Two-mode Dicke model of 20 + 4 qubits

Qubits with Pauli matrices X, Y, Z form groups of N = 20 and 4, and Σₛ sums over group s. They couple to two untruncated modes through q = a + a†, q′ = b + b† and yₛ = ΣₛXᵢ/√Nₛ. In units of a's quantum,
H = a†a + 2.25b†b + 0.75Σ₁Zᵢ + Σ₂Zᵢ + 0.5qy₁ + 0.25qy₂ + 0.25q′y₂.
Enclose the ground energy E over all spin sectors, and ⟨q²⟩.

Bounds and percentage ranges are rounded outwards (lower ends down, upper ends up), and product states' energies are rounded up. Gaps and percentage errors come from the printed numbers.

With |A|² = A†A, a†a = |a − a†|²/4 + q²/4 − 1/2, so the commuting coordinates x = (q, q′, y₁, y₂) have the potential xᵀKx/4, with K = [1, 0, 1, 0.5; 0, 2.25, 0, 0.5; 1, 0, 0, 0; 0.5, 0.5, 0, 0]. The qubits' splittings are Δ = 1.5, 2. If each group were an oscillator (Holstein–Primakoff), the squared frequencies would be the eigenvalues of diag(1, 2.25, 1.5, 2)(K + diag(0, 0, 1.5, 2)), so z⁴ − 12.3125z³ + 48.828125z² − 65.296875z + 8.6484375 = 0 and z ≈ 0.148, 2.83, 3.58, 5.75. The unrounded roots estimate E as (Σ√z − 6.75)/2 − 19 ≈ −19.1958. A product state with ⟨X⟩ = 0, 0, and each mode in its best Gaussian state, gives E ≤ −19.0000. Ritz's method on 18480 permutation-symmetric states about it gives E ≤ −19.1894, a gain of C ≈ 0.189.

From below, subtract |A|²/4 for one operator A on each mode and each qubit, as if the ground state were a Gaussian in x.
For a: A = (a − a†) + 0.782q − 0.016q′ + 0.468y₁ + 0.191y₂. Its commutator leaves (0.782 − 1)/2 = −0.109.
For b: A = 1.5(b − b†) − 0.023q + 1.49q′ + 0.006y₁ + 0.18y₂. Its commutator leaves (2.235 − 2.25)/2 = −0.0075.
For a qubit of group 1: A = −icY + 1.238(X − y₁/√20) + (0.563q + 0.005q′ + 1.144y₁ − 0.033y₂)/√20. Its own X has the weight 1.238 + (1.144 − 1.238)/20 = 1.2333, so c = 1.5/1.2333 ≈ 1.21625 makes the commutator supply 0.75Z. In the sum over the group, Σ(X − y/√N)² = N − y² and its cross terms cancel, so the group costs 20(c² + 1.238²)/4 ≤ 15.0596.
For a qubit of group 2: A = −icY + 1.43(X − y₂/√4) + (0.266q + 0.167q′ − 0.038y₁ + 1.404y₂)/√4. Its own X has the weight 1.43 + (1.404 − 1.43)/4 = 1.4235, so c = 2/1.4235 ≈ 1.40499, and the cost is 4(c² + 1.43²)/4 ≤ 4.0189.
Let W's rows be the linear forms in x that end each A. What is left of K is
K + diag(0, 0, 1.238², 1.43²) − WᵀW = [0.000222, −0.000455, 0.000198, −0.000107; −0.000455, 0.00173, −0.000826, 0.000553; 0.000198, −0.000826, 0.003404, 0.000636; −0.000107, 0.000553, 0.000636, 0.003714].
That is positive semidefinite, with the nonzero pivots 2.2e-4, 8.0e-4, 0.0030, 0.0032, so E ≥ −0.109 − 0.0075 − 15.0596 − 4.0189 = −19.195.

With more digits, and with parts of W left out:
restriction | lower bound | gap/C | time
no x in the modes' A (adiabatic) | −20.626 | 7.6 | 20 ms
W diagonal | −20.480 | 6.8 | 20 ms
no q or q′ in the qubits' A | −19.444 | 1.3 | 20 ms
no y in the modes' A | −19.302 | 0.60 | 20 ms
no restriction | −19.1921 | 0.014 | 20 ms
The oscillator estimate is too low by 1.9% to 3.4% of C.

Re-optimized squares give H + 0.01q² ≥ −19.1733 and H − 0.01q² ≥ −19.2127. Subtracting E ≤ −19.1894 and dividing shows 1.61 ≤ ⟨q²⟩ ≤ 2.33 in the ground state, where a's vacuum has 1.

With one thing changed, and C taken afresh in each row:
change | product state's ⟨X⟩ | its energy | oscillator estimate | E | gap/C
mode–qubit couplings × 0.25 | 0, 0 | −19.0000000 | −19.0085943 | [−19.0085917, −19.0085898] | 2.2e-4
× 0.5 | 0, 0 | −19.000000 | −19.036031 | [−19.035975, −19.035943] | 8.9e-4
× 0.75 | 0, 0 | −19.00000 | −19.08919 | [−19.08876, −19.08850] | 0.0029
× 1.5 | 0.836, 0.81 | −22.379 | unstable | [−22.666, −22.452] | 2.9
× 2 | 0.952, 0.942 | −33.362 | unstable | [−33.565, −33.387] | 7.1
each N × 4 | 0, 0 | −76.00000 | −76.19578 | [−76.19481, −76.19399] | 0.0042
each N × 20 | 0, 0 | −380.00000 | −380.19578 | [−380.19559, −380.19540] | 9.7e-4